A parabolic quantum dot with Dresselhaus coupling in a magnetic field

An electron in the continuum plane has H = ½π² + 4.5r² + 0.75(σ_xπ_x − σ_yπ_y) + σ_z, with π = p + 1.25(−y, x) for a field B = 2.5, Pauli matrices σ and ħ = m = e = 1. Enclose E, the lowest level with J = L_z − σ_z/2 = 1/2.

Bounds, including intermediate ones, are rounded outwards (lower ones down, upper ones up). Relative gaps and percentages come from the printed numbers.

The Fock–Darwin frequencies are Ω = √(9 + 1.5625) = 3.25 and Ω ± B/2 = 4.5 and 2. With n₊ and n₋ circular quanta, L_z = n₊ − n₋ and the energy is 3.25 + 4.5n₊ + 2n₋ + σ_z. The coupling raises n₊ while turning ↓ to ↑, with the squared element (0.75·4.5)²(n₊ + 1)/3.25 = (729/208)(n₊ + 1), and raises n₋ while turning ↑ to ↓, with (9/13)(n₋ + 1). The sector is a chain with energies aᵢ and bonds bᵢ from i to i + 1:
i | n₊, n₋, spin | aᵢ | bᵢ²
0 | 0, 0, ↓ | 2.25 | 729/208
1 | 1, 0, ↑ | 8.75 | 9/13
2 | 1, 1, ↓ | 8.75 | 729/104
3 | 2, 1, ↑ | 15.25 | 18/13
4 | 2, 2, ↓ | 15.25 | 2187/208
5 | 3, 2, ↑ | 21.75 | 27/13
6 | 3, 3, ↓ | 21.75 | 729/52

Read as a gauge field, the coupling costs 0.5625, and the diamagnetic inequality gives H ≥ 3 − 0.5625 − 1 = 1.4375. Completing a square on each mode instead leaves 3.25 − 1 − 81/104 for ↓ and 3.25 + 1 − 9/26 for ↑, so H ≥ 153/104.

Cutting the chain gives upper bounds. For lower bounds, Cauchy–Schwarz trades each bond b of the tail for shifts −w and −b²/w of its two sites. If the tail then stays above ε, there are at most as many levels below ε as negative pivots dᵢ = aᵢ − ε − bᵢ²/dᵢ₊₁.

Keep 3 sites, with w alternating between 0.54 and 0.11 from b₂ on. Site 3 becomes 15.25 − 0.11 − (729/104)/0.54 ≥ 2.15923, and site 4 becomes 15.25 − 0.54 − (18/13)/0.11 ≥ 2.12258. Every two sites these rise by 0.0096 and 0.21. At ε = 1.74211:
  d₂ = 7.00789 − 0.54 ≈ 6.46789
  d₁ = 7.00789 − (9/13)/6.46789 ≈ 6.900852
  d₀ = 0.50789 − (729/208)/6.900852 ≈ 0.0000096
With no negative pivots, E ≥ 1.74211. The plain cut at ε = 1.74269 has
  d₂ = 7.00731
  d₁ = 7.00731 − (9/13)/7.0073 ≈ 6.908512
  d₀ = 0.50731 − (729/208)/6.908512 ≈ −0.0000073
With one negative pivot, E ≤ 1.74269.

Keep 5 sites, with w alternating between 0.54 and 0.11 from b₄ on. Site 5 becomes 21.75 − 0.11 − (2187/208)/0.54 ≥ 2.16884615, and site 6 becomes 21.75 − 0.54 − (27/13)/0.11 ≥ 2.32888111. Every two sites these rise by 0.0096 and 0.21. At ε = 1.74213806:
  d₄ = 13.50786194 − 0.54 ≈ 12.96786
  d₃ = 13.50786194 − (18/13)/12.96786 ≈ 13.4010891
  d₂ = 7.00786194 − (729/104)/13.4010891 ≈ 6.48479883
  d₁ = 7.00786194 − (9/13)/6.48479883 ≈ 6.901103394
  d₀ = 0.50786194 − (729/208)/6.901103394 ≈ 0.0000000095
With no negative pivots, E ≥ 1.74213806. The plain cut at ε = 1.74213826 has
  d₄ = 13.50786174
  d₃ = 13.50786174 − (18/13)/13.50786 ≈ 13.4053573
  d₂ = 7.00786174 − (729/104)/13.4053573 ≈ 6.48496517
  d₁ = 7.00786174 − (9/13)/6.48496517 ≈ 6.901105933
  d₀ = 0.50786174 − (729/208)/6.901105933 ≈ −0.0000000037
With one negative pivot, E ≤ 1.74213826.

In exact arithmetic, with gaps relative to the oscillator energy 3.25:
sites | first w | lower | upper | relative gap | seconds
1 | 0.54 | 1.70 | 2.26 | 0.17 | 0.03
2 | 0.11 | 1.7419 | 1.7494 | 0.0023 | 0.04
3 | 0.54 | 1.74211 | 1.74269 | 1.8e-4 | 0.04
4 | 0.11 | 1.7421379 | 1.7421428 | 1.5e-6 | 0.04
5 | 0.54 | 1.74213806 | 1.74213826 | 6.2e-8 | 0.04

The eigenstate's weights on sites 0 to 4 are about 0.9303, 0.0685, 0.0011, 4.4e-5 and 3.6e-7 (uncertified). They give ⟨σ_z⟩ ≈ −0.863. Second-order perturbation theory from site 0 gives 2.25 − (729/208)/6.5 ≈ 1.7108, which is below the best lower bound by 0.96% of 3.25.

The lowest level at six values of J:
J | without the coupling | lower | upper
3/2 | 6.75 | 5.79634 | 5.79635
1/2 | 2.25 | 1.74213 | 1.74214
−1/2 | 4.25 | 3.14836 | 3.14837
−3/2 | 6.25 | 4.82209 | 4.82210
−5/2 | 8.25 | 6.56752 | 6.56753
−7/2 | 10.25 | 8.35129 | 8.35130
Of these, J = 1/2 is the lowest. Any other J has n₊ ≥ 2 or n₋ ≥ 4, so its quanta carry at least 8. Completing squares with a share 0.3 of that energy absorbs the coupling, and leaves at least 3.25 + 0.7·8 + min(−1 − (81/104)/0.3, 1 − (9/26)/0.3) ≥ 5.253, so J = 1/2 is the ground state.